A ring of 25 squares around 1/6 of a flux quantum

· · A B · · · ·
· C D E F G H ·
· I J ○ ○ ○ K L
· M ○ ○ N O P Q
R S T U V W · ·
· · · X Y · · ·

A flux f = 1/6 threads the hole ○, and the lettered unit squares are field-free, with Neumann walls. Bound the lowest eigenvalue λ₁ of the continuum magnetic Laplacian.

Bounds, including those on the difference between two levels, are rounded outwards (lower ones down, upper ones up). Gaps and that difference come from the printed bounds.

For an upper bound, let ψ have constant modulus, and let its phase change only across the strips from the hole to the outside: F, G, M and T of length 1; BE, IJ, KL, OW and UX of length 2; ADJ and NVY of length 3; NOPQ of length 4. They cross at right angles in J, N and O, and add like resistors, to Σ1/length = 89/12, so λ₁ ≤ (π/3)²/(25×89/12) ≤ 0.00592.

From below, split ψ into its means on the squares and a remainder, which costs at least π². That gives 1/λ₁ ≤ 1/a + 1/π², where a is the lowest level of the squares' graph Laplacian, with the phase π/3 on ST. Less 0.0033, that matrix has these Gaussian pivots:

square | neighbours | diagonal | pivot
A | B D | 1.9967 | 1.997
B | A E | 1.9967 | 1.496
C | D I | 1.9967 | 1.997
D | A C E J | 3.9967 | 2.827
E | B D F | 2.9967 | 1.698
F | E G | 1.9967 | 1.408
G | F H | 1.9967 | 1.286
H | G K | 1.9967 | 1.219
I | C J M | 2.9967 | 2.348
J | D I | 1.9967 | 0.693
K | H L P | 2.9967 | 2.138
L | K Q | 1.9967 | 1.529
M | I S | 1.9967 | 1.117
N | O V | 1.9967 | 1.997
O | N P W | 2.9967 | 2.496
P | K O Q | 2.9967 | 1.977
Q | L P | 1.9967 | 0.473
R | S | 0.9967 | 0.997
S | M R T | 2.9967 | 1.074
T | S U | 1.9967 | 1.065
U | T V X | 2.9967 | 2.058
V | N U W Y | 3.9967 | 2.834
W | O V | 1.9967 | 0.723
X | U Y | 1.9967 | 1.338
Y | V X | 1.9967 | 6.3×10⁻⁵

All 25 are positive, so a > 0.0033 and λ₁ ≥ 0.00329. On Crouzeix–Raviart triangles of diameter h:

h | edges | Liu's bound | linear Ritz | gap/Ritz | time
1 | 170 | 0.00363 | 0.00459 | 21% | 20 ms
1/2 | 640 | 0.00387 | 0.00427 | 9.4% | 40 ms
1/4 | 2480 | 0.00398 | 0.00414 | 3.9% | 70 ms
1/8 | 9760 | 0.004028 | 0.004090 | 1.5% | 0.6 s

Given Liu's bound on a higher level, Lehmann–Goerisch with quartic elements encloses two.

f | graph bound | given | λ₁ | λ₂ | strips' bound
1/16 | 0.000464 | λ₃ ≥ 0.18 | 0.0005718 to 0.0005719 | 0.1094 to 0.1096 | 3π²/35600 ≤ 0.000832
1/8 | 0.00184 | λ₃ ≥ 0.19 | 0.002285 to 0.002286 | 0.1006 to 0.1007 | 3π²/8900 ≤ 0.00333
1/6 | 0.00329 | λ₃ ≥ 0.199 | 0.004058 to 0.004059 | 0.09338 to 0.09340 | 4π²/6675 ≤ 0.00592
1/4 | 0.00739 | λ₃ ≥ 0.22 | 0.009101 to 0.009102 | 0.07793 to 0.07794 | 3π²/2225 ≤ 0.0134
3/8 | 0.0164 | λ₃ ≥ 0.25 | 0.02029 to 0.02030 | 0.05565 to 0.05566 | 27π²/8900 ≤ 0.0300
7/16 | 0.0221 | λ₃ ≥ 0.262 | 0.02735 to 0.02736 | 0.04570 to 0.04572 | 147π²/35600 ≤ 0.0408
1/2 | 0.0272 | λ₃ ≥ 0.267 | 0.03332 to 0.03333 | 0.03876 to 0.03877 | 12π²/2225 ≤ 0.0533

At f = 1/2 they avoid crossing by 0.00543 to 0.00545, and the lower quartic state has these probabilities, in percent and uncertified:

  ·   · 0.6 0.3   ·   ·   ·   ·
  · 1.3 0.8 0.2 0.1 1.0 2.4   ·
  · 2.0 1.4   ○   ○   ○ 4.0 4.5
  · 3.5   ○   ○ 7.3 6.6 5.4 5.0
5.0 5.0 6.1 7.3 7.5 7.2   ·   ·
  ·   ·   · 7.7 7.8   ·   ·   ·